A moment bootstrap for the Hubbard model on the square lattice at n = 4/5

Spin-½ electrons move on an infinite two-dimensional lattice. The bond vectors, in the lattice basis, are (1,0), (0,1). Each site has four bonds.

  H = −Σ_bonds t T_ij + Σ_sites U d_i,

with T_ij = Σ_σ (c†_iσ c_jσ + h.c.), n_i = n_i↑ + n_i↓ and d_i = n_i↑ n_i↓. Here t = 1 and U = 8. There are n = 4/5 electrons per site, and e is the ground-state energy per site. Which families of operators raise the lower bound on e most?

Bounds on e are rounded outwards (lower ones down, upper ones up). Gaps and percentages come from the rounded bounds.

For any operators O_a, the matrix ⟨O_a† O_b⟩ is positive semidefinite. The expectation values (moments) of a ground state averaged over the symmetries of H obey this. So the least energy of all symmetric moments that do, and that have the given density, is a lower bound, which a sum of squares certifies. Sites are named by position, so 10 is the site at (1,0). The equation of motion
  [c↑(11), H] = −[c↑(01) + c↑(10) + c↑(12) + c↑(21)] + 8 n↓(11) c↑(11)
suggests which O to try.

Positive density matrices on single bonds, kept throughout, give e ≥ −2.2833. At that optimum the amplitudes g = ⟨c†_i↑ c_j↑⟩ around a site have Σg² = 4 × 0.3683² ≈ 0.543, above Pauli's limit ⟨n↑⟩(1 − ⟨n↑⟩) = 0.400 × 0.600 ≈ 0.240. Operators are taken from windows: those of radius 0 to 3, counted in bonds, around the sites 00 01 10 hold 3, 10, 21 and 36 sites. Taking as O every c_i and c†_i in the largest window gives −1.5660. That optimum has Σg² = 4 × 0.2053² ≈ 0.169. The site is empty, spin up, spin down or doubly occupied with probabilities 0.2095, 0.3905, 0.3905 and 0.0095, for which Cauchy–Schwarz allows 0.3905(√0.2095 + √0.0095)² ≈ 0.120, so no state has these moments. Adding b_iσ = (2n_i,−σ − 1)c_iσ gives −1.1565. With windows of radius 0, 1, 2 and 3 this bound is −1.9509, −1.2040, −1.1657 and −1.1565.

Upper bounds come from trial states. Uncorrelated sites, filled at random so as to minimize just the on-site terms, have energy 0. A Hartree–Fock state in a quadrupled cell (local spins up to 0.43, a net spin of 0.15 per site, densities that differ by up to 0.33 on equivalent sites) gives e ≤ −0.6715. Separate strips holding 7/8 of the bonds, in matrix-product states of bond dimension 120, give e ≤ −0.7726. A gap is the distance from a lower bound to −0.7726, relative to the energy 0.7726 gained over the uncorrelated sites.

Each round now tries every remaining family and keeps the best. One-site operators fill the window of radius 2, and the others that of radius 1, which has 12 bonds. Here a pair i, j is a bond; a triple i, j, k is any three connected sites; l is two bonds from i; ñ_i = n_i − 1; S is the spin. Adjoints and all spin components are included. The 4-site ρ is the density matrix of the sites 00 01 10 11. Trials above a size limit were skipped. Each entry is the rise of the rounded lower bound, in percent of the distance 0.3839 from −1.1565 to the upper bound, and 0 stands for anything under 0.05.
family | new moments at first | round 1 | round 2 | round 3 | round 4 | round 5 | round 6
{n_i, n_i², S_i, c†_i c_j} | 132 | 0 | 0 | 0 | 0 | 0.2 | 0.1
{c_i c_i, c_i c_j} | 48 | 0 | 0 | 0 | 0 | 0 | 0
ñ_i c_j | 111 | 4.9 | 2.2 | 1.9 | 1.1 | kept | kept
S_i c_j | 137 | 25.2 | kept | kept | kept | kept | kept
c†_i c_j c_j | 111 | 1.3 | 0.6 | 0.4 | 0.2 | 0.1 | 0.1
S_i S_j | 30 | 0 | 0 | 0 | 0 | 0 | 0
{c†_i b_j, b†_i b_j} | 243 | 0 | 0 | 0 | 0 | 0 | 0
S_i b_j | 137 | 5.4 | 5.4 | 4.1 | kept | kept | kept
ñ_i ñ_j c_k | 738 | 0 | 0 | not tried | not tried | not tried | not tried
S_i c_l | 249 | 18.6 | 6.6 | kept | kept | kept | kept
S_i S_l | 57 | 0 | 0 | 0 | 0 | 0 | 0
4-site ρ | 162 | 6.5 | 0.5 | 0.1 | 0.7 | 0.3 | kept
Once S_i b_j is in, the gain from 4-site ρ grows from 0.1% to 0.7%. Most of what 4-site ρ offered in round 1 is also supplied by S_i c_j.

In the ladder each row adds to those above it. The last columns are some uncertified means at one optimum. Sums and limits use their unrounded values.
added | moments | largest matrix | seconds for this solve alone | lower bound | gap | d_i | T_ij | S_i·S_j | Σg² | its Cauchy–Schwarz limit
bonds only | 10 | 4 | <0.1 | −2.2833 | 196% | 0.083 | 1.473 | −0.326 | 0.543 | 0.213
c_i | 32 | 36 | <0.1 | −1.5660 | 103% | 0.010 | 0.821 | −0.436 | 0.169 | 0.120
b_i | 76 | 72 | 0.1 | −1.1565 | 50% | 0.020 | 0.657 | −0.351 | 0.108 | 0.141
S_i c_j | 213 | 96 | 0.3 | −1.0598 | 37% | 0.030 | 0.649 | −0.149 | 0.105 | 0.157
S_i c_l | 565 | 130 | 2 | −1.0346 | 34% | 0.031 | 0.641 | −0.126 | 0.103 | 0.159
S_i b_j | 897 | 154 | 5 | −1.0188 | 32% | 0.034 | 0.644 | −0.124 | 0.104 | 0.163
ñ_i c_j | 1152 | 178 | 7 | −1.0144 | 31% | 0.034 | 0.643 | −0.125 | 0.103 | 0.163
4-site ρ | 1273 | 178 | 10 | −1.0131 | 31% | 0.034 | 0.642 | −0.126 | 0.103 | 0.163
c†_i c_j c_j | 1549 | 202 | 9 | −1.0126 | 31% | 0.034 | 0.642 | −0.125 | 0.103 | 0.163
A spin with four neighbours has Σ_j S_i·S_j ≥ −1.5. In the row 'b_i', a site holds a spin with probability 0.761, which allows −1.142, yet the sum is −1.406. The later rows respect this to 0.01.

From the bound −1.0126 after round 6, leaving out c_i costs 0.1984; b_i costs 0.1400; S_i c_j costs 0.0468; S_i c_l costs 0.0180; S_i b_j costs 0.0118; ñ_i c_j costs 0.0027; 4-site ρ costs 0.0014; c†_i c_j c_j costs 0.0005.

The gap 0.2400 of the best bound splits among the terms of H by the difference of their uncertified means:
term | coefficient per site | mean in the bound | in the best trial state | part of the gap
d_i | 8 | 0.0339 | 0.0293 | −0.037
T_ij | −2 | 0.6418 | 0.5034 | 0.277

Result: −1.0126 ≤ e ≤ −0.7726, a gap of 31%. The best mean-field energy found, −0.6715, is too high by 0.1011 to 0.3411.